Nucleation of superconductivity at a surface in a reversing magnetic field

The linearized Ginzburg–Landau operator H = −∂²/∂x² + (−i∂/∂y − A(x))² acts in the continuum half-plane, with ∂ψ/∂x = 0 at x = 0. The field B = A′ is −2 for 0 < x < 1.5, 0.5 for 1.5 < x < 2 and 1 for x > 2, and A(0) = 0. Enclose E, the bottom of the spectrum.

Bounds are rounded outwards (lower ones down, upper ones up), and the least values of G and the parabolas' minima are rounded down. Gaps come from the printed numbers.

Here A = −2x, ½x − 3.75 and x − 4.75 in turn. For ψ = e^(iky)f(x), the potential for f is (A − k)², with lowest level E(k).

From above, take f = 9 + 16x − 4x² on 0 < x < 4.5, and 0 elsewhere.
x | ∫f² | ∫f′² | ∫Af² | ∫A²f²
0 to 1.5 | 2574/5 | 168 | −19359/20 | 74358/35
1.5 to 2 | 4564/15 | 8/3 | −209821/240 | 8445641/3360
2 to 4.5 | 2500/3 | 1000/3 | −13125/8 | 388125/112
The best k is ⟨A⟩ ≈ −2.10774, with energy 0.3050 + 4.9041 − 4.4426, so E ≤ 0.767.

At k = −2.1, for any continuous F, expanding ∫(f′ + Ff)² ≥ 0 bounds E(k) by the least of G = F′ − F² + (A + 2.1)².
x | F | G | least
0 to 0.25 | −1.84x | 2.57 − 8.4x + 0.6144x² | 0.508
0.25 to 0.5 | −0.36 − 0.4x | 3.8804 − 8.688x + 3.84x² | 0.496
0.5 to 0.75 | −0.74 + 0.36x | 4.2224 − 7.8672x + 3.8704x² | 0.499
0.75 to 1 | −0.92 + 0.6x | 4.1636 − 7.296x + 3.64x² | 0.507
1 to 1.25 | −0.92 + 0.6x | 4.1636 − 7.296x + 3.64x² | 0.507
1.25 to 1.5 | −0.62 + 0.36x | 4.3856 − 7.9536x + 3.8704x² | 0.491
1.5 to 1.75 | 0.04 − 0.08x | 2.6409 − 1.6436x + 0.2436x² | 0.510
1.75 to 2 | −0.24 + 0.08x | 2.7449 − 1.6116x + 0.2436x² | 0.496
2 to 2.25 | −0.8 + 0.36x | 6.7425 − 4.724x + 0.8704x² | 0.519
2.25 to 2.5 | −1.16 + 0.52x | 6.1969 − 4.0936x + 0.7296x² | 0.522
2.5 to 2.75 | −1.26 + 0.56x | 5.9949 − 3.8888x + 0.6864x² | 0.491
2.75 to 3 | −1.37 + 0.6x | 5.7456 − 3.656x + 0.64x² | 0.524
3 to 3.25 | −1.25 + 0.56x | 6.02 − 3.9x + 0.6864x² | 0.497
3.25 to 3.5 | −0.99 + 0.48x | 6.5224 − 4.3496x + 0.7696x² | 0.515
above 3.5 | −2.81 + x | 0.1264 + 0.32x | 1.246
The boundary term has the right sign, as F(0) = 0 ≥ 0, so E(−2.1) ≥ 0.491, against an uncertified estimate of 0.695.

Outside −5.5 ≤ k ≤ 2.5, |A − k| ≥ 2.5 for 0 ≤ x ≤ 2. Any zero of A − k then has 2.5 magnetic lengths of uniform field on each side. Cut out with Neumann ends, that oscillator starts above 0.98|B|, and the potential is higher everywhere else, so E(k) ≥ 0.98. In between, E(k) − k² is a minimum of functions linear in k, so it's concave and lies above its chords. Fine step potentials bound E(k) at each node:
k | E(k) ≥ | parabola below E back to the last node (rounded) | its minimum
−5.5 | 9.540 | – | –
−2.7 | 0.868 | k² + 5.1029k + 7.3557 | 0.868 at −2.7
−2.3 | 0.705 | k² + 4.5925k + 5.9778 | 0.705 at −2.3
−2.2 | 0.694 | k² + 4.3900k + 5.5120 | 0.694 at −2.2
−2.12 | 0.693 | k² + 4.3075k + 5.3305 | 0.691 at −2.154
−2 | 0.702 | k² + 4.1950k + 5.0920 | 0.692 at −2.10
−1.6 | 0.794 | k² + 3.8300k + 4.3620 | 0.694 at −1.92
−1 | 0.960 | k² + 2.8767k + 2.8367 | 0.767 at −1.44
−0.2 | 0.999 | k² + 1.2488k + 1.2088 | 0.818 at −0.62
0.7 | 0.999 | k² − 0.5000k + 0.8590 | 0.796 at 0.25
1.6 | 0.999 | k² − 2.3000k + 2.1190 | 0.796 at 1.15
2.5 | 0.999 | k² − 4.1000k + 4.9990 | 0.796 at 2.05
The weakest stretch, −2.2 to −2.12, gives E ≥ 0.691.

Finite elements at k = −2.145 give E ≤ 0.69361. Adding nodes where the bound is weakest, with each E(k) bounded to five places:
nodes | weakest k | lower | gap/max abs(B) | seconds
2 | −0.97 | −12 | 6.3 | 0.5
4 | −2.30 | −0.8 | 0.75 | 0.8
7 | −2.49 | 0.46 | 0.12 | 1
11 | −2.28 | 0.6891 | 0.0023 | 2
16 | −2.15 | 0.69350 | 5.5e-5 | 3
With 16 nodes, the parabolas stay above the unrounded upper bound outside [−2.16, −2.12], so any minimizing k lies there.

At k = −2.145, ⟨x⟩ ≈ 2.04, ⟨(A − k)²⟩ ≈ 0.439 and E″ ≈ 0.94, and the regions hold 0.2879, 0.1875 and 0.5246 of the state (uncertified). The band dips at least 0.306 below the bulk Landau level 1.